Randomly frozen atoms in a harmonic chain: the zero-point energy

Atoms of mass 1 on the infinite chain have one displacement x each. A site has 2 neighbours. A bond costs ½K(x_i − x_j)², with K = 1. Independently, with probability 2/3, each atom is frozen in place.
Bound the quantum ground-state energy per atom, e, with ħ = 1.

Bounds and ranges, including those in percent, are rounded outwards (lower ends down, upper ends up). Gaps and other percentages come from the printed bounds.

Let ξ = 1 or 0 be the factor on an atom's inverse mass, so that ξ_k = ⟨ξᵏ⟩ = 1/3 for every k ≥ 1. With D the force-constant matrix in mass-weighted coordinates, e = ½ tr √D per atom. This is 0.636588 to 0.636636 if every ξ = 1, and 0 if every ξ = 0. It is jointly concave in the ξ's and, as a trace norm, jointly convex in their square roots. By Jensen's inequality, the uniform crystal with ξ = 1/3 gives e ≤ 0.368, and that with ξ = 1/9 = ⟨√ξ⟩² gives e ≥ 0.212. The latter is also the energy of two pure domains, up to rounding.

At most μ₀ = 1/3 mode per atom can have ω > 0. The moments μ_k = tr Dᵏ per atom are sums over closed walks on the atoms. Staying has the weight 2/m, and stepping along a bond −K/m. Using one atom j times brings a factor ξ_j:
μ₁ = 2ξ₁ = 2/3
μ₂ = 4ξ₂ + 2ξ₁² = 14/9
μ₃ = 8ξ₃ + 12ξ₁ξ₂ = 4
μ₄ = 16ξ₄ + 32ξ₁ξ₃ + 18ξ₂² + 4ξ₁²ξ₂ = 298/27
μ₅ = 32ξ₅ + 80ξ₁ξ₄ + 100ξ₂ξ₃ + 20ξ₁²ξ₃ + 20ξ₁ξ₂² = 868/27

Now 2e sums ω over the modes, and μ_k sums ω²ᵏ. By Hölder's inequality, e ≤ ½√(μ₀μ₁) ≤ 0.2358 and e ≥ ½√(μ₁³/μ₂) ≥ 0.2182. Polynomials that are nonnegative for ω ≥ 0 and have no odd power beyond ω, summed over the modes, do better:
(ω − 1.5)⁴(ω² + 6ω + 11.25) = ω⁶ − 11.25ω⁴ + 75.9375ω² − 121.5ω + 56.953125 ≥ 0, so 243e ≤ 56.953125μ₀ + 75.9375μ₁ − 11.25μ₂ + μ₃, or e ≤ 0.2310.
ω(ω − 1.5)⁴(ω³ + 6ω² + 13.05ω + 10.8) = ω⁸ − 9.45ω⁶ + 35.4375ω⁴ − 79.734375ω² + 54.675ω ≥ 0, so 109.35e ≥ 79.734375μ₁ − 35.4375μ₂ + 9.45μ₃ − μ₄, or e ≥ 0.2267.

Such polynomials with n double roots need the moments up to μ_2n, and the best roots are Gauss nodes. The moments are exact, from an expansion in the fluctuations of ξ with the listed number of terms.
n | μ_2n/μ_(2n−1) | terms | e ≥ | e ≤ | gap/upper bound | seconds from n − 1 to n
2 | 2.76 | 24 | 0.2274 | 0.2306 | 1.4% | 0.002
3 | 3.04 | 64 | 0.22934 | 0.22996 | 0.27% | 0.002
4 | 3.21 | 156 | 0.229670 | 0.229898 | 0.099% | 0.002
5 | 3.32 | 356 | 0.229811 | 0.229871 | 0.026% | 0.003
6 | 3.39 | 784 | 0.229841 | 0.229868 | 0.012% | 0.004
8 | 3.49 | 3536 | 0.229860 | 0.229865 | 0.0022% | 0.01
In all, 0.229860 ≤ e ≤ 0.229865.

The random mixture lies 8.31% to 8.33% above two pure domains. At other probabilities, with n = 15:
probability | μ₁ | μ₂ | e ≥ | e ≤ | excess over domains
0.1 | 1.8 | 5.22 | 0.583013 | 0.583239 | 1.75% to 1.80%
0.25 | 1.5 | 4.125 | 0.496068 | 0.496101 | 3.89% to 3.91%
0.5 | 1 | 2.5 | 0.339721 | 0.339722 | 6.723% to 6.733%
0.75 | 0.5 | 1.125 | 0.173568 | 0.173569 | 9.053% to 9.063%
0.9 | 0.2 | 0.42 | 0.070217 | 0.070218 | 10.293% to 10.304%